Delsarte–Yudin bounds for 33 axes on ℝP³ with the Coulomb repulsion 1/r

N = 33 undirected axes in ℝ⁴ act as classical particles. Two at an angle θ have the distance r = sin θ. (As unit quaternions they are orientations of a rigid body, and θ is half the rotation angle.) The energy E sums 1/r over all 528 pairs, and E₀ is its minimum.

Bounds are rounded outwards (lower ones down, upper ones up). Gaps come from the printed bounds, and shares of the gap are rounded so that they add up.

With t = cos²θ, a pair has f(t) = 1/(1 − t)^(1/2). The zonal polynomials of ℝP³ are P₁ = (4t − 1)/3, P₂ = (16t² − 12t + 1)/5, P₃ = (64t³ − 80t² + 24t − 1)/7, P₄ = (256t⁴ − 448t³ + 240t² − 40t + 1)/9, … By the addition theorem, each structure factor S_k = 1 + (2/33) Σ_pairs P_k(t) is a sum of squares. For h = Σ c_k P_k,
E = 544.5 c₀ − 16.5 h(1) + Σ_pairs (f − h) + 16.5 Σ_(k≥1) c_k S_k,
so E₀ ≥ 544.5 c₀ − 16.5 h(1) if h ≤ f and c₁, c₂, … ≥ 0.

Where should h touch f? The uniform moments are ⟨t^j⟩ = 1/4, 1/8, 5/64, 7/128, … If S₁ to S_m vanished, a particle's 32 partners would have Σ t^j = 33⟨t^j⟩ − 1 = 29/4, 25/8, 101/64, 103/128, … up to j = m. Rule m, the Gauss or Radau quadrature for these sums, puts w partners at each root t of a polynomial. As f's derivatives are nonnegative, its Hermite interpolant there is an h ≤ f. Each has c_k ≥ 0, and proves E₀ ≥ 16.5 Σ w f. The last column is the rule's own 1 + Σ w P_(m+1)(t), which no real configuration can make negative. All entries are calculated from the unrounded t and w.
m | polynomial | t (w) | f(t) | lower bound | S_(m+1)
1 | 128t − 29 | 0.227 (32) | 1.137 | 600.3 | −4.7
2 | t(58t − 25) | 0 (15.18), 0.431 (16.82) | 1.000, 1.326 | 618.40 | −2.1
3 | 368t² − 216t + 13 | 0.068 (20.75), 0.519 (11.25) | 1.036, 1.442 | 622.273 | 0.32
At m = 4 the rule needs w = −22 at t = 0. Rule 3 has S₅ = 4.1, S₆ = −1.2, S₇ = 1.0, S₈ = 1.1, S₉ = 1.4.

For an explicit h of degree 3, round the nodes to 0.05, 0.05, 0.5, 0.5 (doubled where h is tangent). Calculated unrounded and shown to 6 decimals, f's divided differences are
order 0: 1.025978, 1.025978, 1.414214, 1.414214
order 1: 0.539989, 0.862745, 1.414214
order 2: 0.717236, 1.225486
order 3: 1.129444
h = 1.025978 + 0.539989(t − 0.05) + 0.717236(t − 0.05)² + 1.129444(t − 0.05)²(t − 0.5)
= 0.99936 + 0.527561t + 0.03957t² + 1.129444t³
= 1.224434 + 0.894413 P₁ + 0.453555 P₂ + 0.123533 P₃.
Here f − h = (t − 0.05)²(t − 0.5)² f⁽⁴⁾(ξ)/24 ≥ 0, h(1) = 2.695935 and E₀ ≥ 622.22.

Rule 3 violates S₆ ≥ 0. Linear programs go further, with h ≤ f proved in interval arithmetic.
degree | k > 3 held at S_k ≈ 0 | nearest shells t (w) with w ≥ 0.01, uncertified | lower bound | next S_k ≤ −0.002 (k ≤ 16) | seconds
6 | 6 | 0 (4.42), 0.095 (16.83), 0.526 (10.76) | 622.424 | S₇ = −0.23 | 0.05
7 | 6, 7 | 0.021 (8.2), 0.112 (13.17), 0.527 (10.63) | 622.451 | – | 0.05

The best of 1000 numerical descents has, numerically, 5 kinds of site (8 + 8 + 8 + 8 + 1), with t from 2×10⁻⁵ to 0.621. Its verified energy gives 622.451 ≤ E₀ ≤ 622.897. Random positions average 672.27, so the correlation energy (the amount that the upper bound saves) is 49.37. Relative to the correlation energy, the gap is 46% at degree 1, 9.1% at 2, 1.3% at 3, 0.96% at 6 and 0.90% at 7.

Of the remaining gap of 0.446, Σ (f − h) supplies 47.9% (all shares are uncertified, and from unrounded values). Here the trial's pairs are assigned to the relaxed optimum's nearest shell in t:
r | partners, relaxed | partners, trial | share of gap
0.687 | 10.6 | 10.42 | 42.9%
0.943 | 13.2 | 13.33 | 4.8%
0.989 | 8.20 | 8.24 | 0.2%
The S_k supply 52.1%. Forbidding P_k at degree 7 adds the last column to the relative gap. A 0 means zero within the solvers' tolerance.
k | c_k | relaxed S_k | trial S_k | share of gap | loss
1 | 0.903 | 0 | 0.00029 | 1.0% | 169%
2 | 0.464 | 0 | 0.0052 | 8.9% | 40%
3 | 0.133 | 0 | 0.021 | 10.3% | 7.9%
4 | 0 | 0.57 | 0.83 | 0% | 0
5 | 0 | 3.3 | 2.6 | 0% | 0
6 | 0.0156 | 0 | 0.42 | 24.1% | 0.36%
7 | 0.00758 | 0 | 0.28 | 7.8% | 0.054%

No slack term can exceed the gap, so a ground state has every r ≥ 0.37 (by interval bounds on the last f − h; the trial's least is 0.615) and S₁ ≤ 0.446/(16.5c₁) ≤ 0.030.